The valence population of N in quartet BeN from energy bounds alone

BeN has a bond of 1.61 Å, with z pointing from Be to N. Ĥ is the Coulomb Hamiltonian of 7 electrons (4 more are frozen) in 8 orbitals: 3σ² 4σ² 1π² 5σ¹ of Hartree–Fock (ROHF) in cc-pVTZ, and the 3 virtual combinations closest to the ANO-RCC-MB space. Its rounded integrals define a finite-basis problem, not the continuum one. Energies are in mEh, with totals counted from E(ROHF) = −69.006 Eh. The spin-averaged Fock levels are 3σ −969 (81% on N), 4σ −463 (91% on N), 1π −174 (92% on N), 5σ −131 (98% on Be), 2π 163 (92% on Be) and 6σ 429 (74% on Be). Percentages are uncertified weights of orbitals on atoms and, below, of vectors in excitations i → a of the ROHF determinant (only the largest are listed).

ψ is the lowest of 352 ⁴A₂ states (in C₂v), and A is the valence population of N, the number of electrons in its atomic orbitals. Operators are projected on these states. Atomic orbitals are the valence ANO-RCC-MB functions, projected on the active orbitals and Löwdin-orthogonalized. Enclose ⟨A⟩ in ψ from the concavity of the lowest energy of Ĥ + λA, using a sharp floor under the second level and these trial states, found anew at each λ in fixed orbitals: configuration interaction truncated by excitation rank. Bounds are rounded outwards. Widths are taken from the printed bounds; other table entries, intermediate steps and diagnostics use unrounded values.

As exceptions, the worked example's bounds on ⟨A⟩, its δ, each λ* and ratios quoted in the text come from the printed numbers. The Ritz bound U is rounded up, and Temple's L down.

Shell by shell, ROHF gives 2×0.8079 (3σ) + 2×0.9121 (4σ) + 2×0.9180 (1π) + 0.0219 (5σ) ≈ 5.298. A's spectrum lies between A₋ = 1 and A₊ = 6. With ψ as a trial state, the lowest ⁴A₂ level of Ĥ + λ(A − 5.3) obeys E₀(λ) ≤ E₀(0) + λ(⟨A⟩ − 5.3). So ⟨A⟩ is enclosed by a Ritz bound U ≥ E₀(0) and Temple's L = E − σ²/(β − E) ≤ E₀(±λ), where E and σ are a trial state's mean energy and spread. β is the second level (at λ = 0, 67% 4σ → 5σ) rounded down, and is proved by an untimed Cholesky factorization after lifting the lowest state. λ is in mEh.

CISDT (220 functions) has U = −27.719. At λ = 20, L = −29.7431 − 13.728²/(126 + 29.7431) ≈ −30.954, so ⟨A⟩ ≥ 5.3 + (−30.954 + 27.719)/20 ≈ 5.13. At λ = −50, L = −25.2592 − 8.5781²/(166 + 25.2592) ≈ −25.644, so ⟨A⟩ ≤ 5.3 + (−27.719 + 25.644)/50 ≈ 5.26.
λ | E | σ | β | L | ⟨A⟩
−200 | −36.778 | 8.22 | 199 | −37.066 | ≤ 5.35
−100 | −26.186 | 6.86 | 190 | −26.404 | ≤ 5.29
−50 | −25.259 | 8.58 | 166 | −25.644 | ≤ 5.26
−20 | −26.304 | 10.5 | 149 | −26.929 | ≤ 5.27
−10 | −26.937 | 11.2 | 144 | −27.674 | ≤ 5.30
0 | −27.720 | 12.0 | 138 | −28.590 | –
5 | −28.167 | 12.4 | 135 | −29.114 | ≥ 5.02
10 | −28.654 | 12.8 | 132 | −29.682 | ≥ 5.10
20 | −29.743 | 13.7 | 126 | −30.954 | ≥ 5.13
50 | −33.979 | 16.6 | 107 | −35.930 | ≥ 5.13
100 | −44.487 | 21.9 | 75 | −48.485 | ≥ 5.09

Summed over excited states, the uncertified curvature −E₀″(0) is χ = 2×0.113²/166 (67% 4σ → 5σ) + 2×0.273²/308 (76% 1π → 2π) + 2×0.251²/583 (72% 4σ → 6σ) + 2×0.342²/969 (63% 3σ → 6σ) + … ≈ 0.00153. If the uncertainty δ = U − L(0) = 0.871 and χ stayed constant, ±λ would give a width of 2δ/λ + χλ, which is least, 0.10, at λ* = √(1.742/0.00153) ≈ 34. Of the actual 0.13, rounding aside, about 53% comes from the errors of L, 44% from curvature and the rest from the error of U.

For each trial space, trying round λ in a range set by λ*, the excitation gap and A's spread, and with the width in units of 0.0844, the distance from ROHF's 5.2978 to the uncertified true 5.2134:
trial | dimension | ms each | δ | λ* | best λ tried | lower | upper | width
ROHF | 1 | <0.1 | 220 | 540 | 100, −200 | A₋ | A₊ | 59
CIS | 14 | 0.4 | 200 | 510 | 200, −500 | 1.3 | 5.7 | 52
CISD | 83 | 0.8 | 14 | 140 | 100, −200 | 4.99 | 5.42 | 5.1
CISDT | 220 | 4 | 0.87 | 34 | 20, −50 | 5.13 | 5.26 | 1.5
CISDTQ | 330 | 9 | 0.075 | 9.9 | ±10 | 5.197 | 5.228 | 0.37

From CISDT to CISDTQ, δ shrinks 12-fold and the width 4.2-fold. The ROHF value, 5.2978, is first excluded by CISDT, and CISDTQ proves that correlation in this space lowers ⟨A⟩ by 0.069 to 0.101. The net charge on N, 5 − ⟨A⟩, lies in [−0.228, −0.197]. Of the uncertified shift, −0.0844, changes of occupation (chiefly 3σ −0.014, 4σ −0.030, 1π −0.008, 2π +0.035 and 6σ +0.022) supply −0.0372. The other −0.0472 is off-diagonal, A_pq times the density matrix, with its largest terms from 1π–2π (4×0.274×(−0.0278) ≈ −0.030) and 4σ–5σ (2×0.133×(−0.0625) ≈ −0.017).

Varying Be–N, with new orbitals, CISDTQ gives:
Be–N | ROHF value | β − U | δ | λ | lower | upper
1.40 Å | 5.263 | 189 | 0.047 | ±10 | 5.186 | 5.211
1.61 Å | 5.298 | 166 | 0.075 | ±10 | 5.197 | 5.228
1.90 Å | 5.31 | 122 | 0.098 | ±10 | 5.164 | 5.202
2.20 Å | 5.285 | 92 | 0.084 | ±10 | 5.068 | 5.103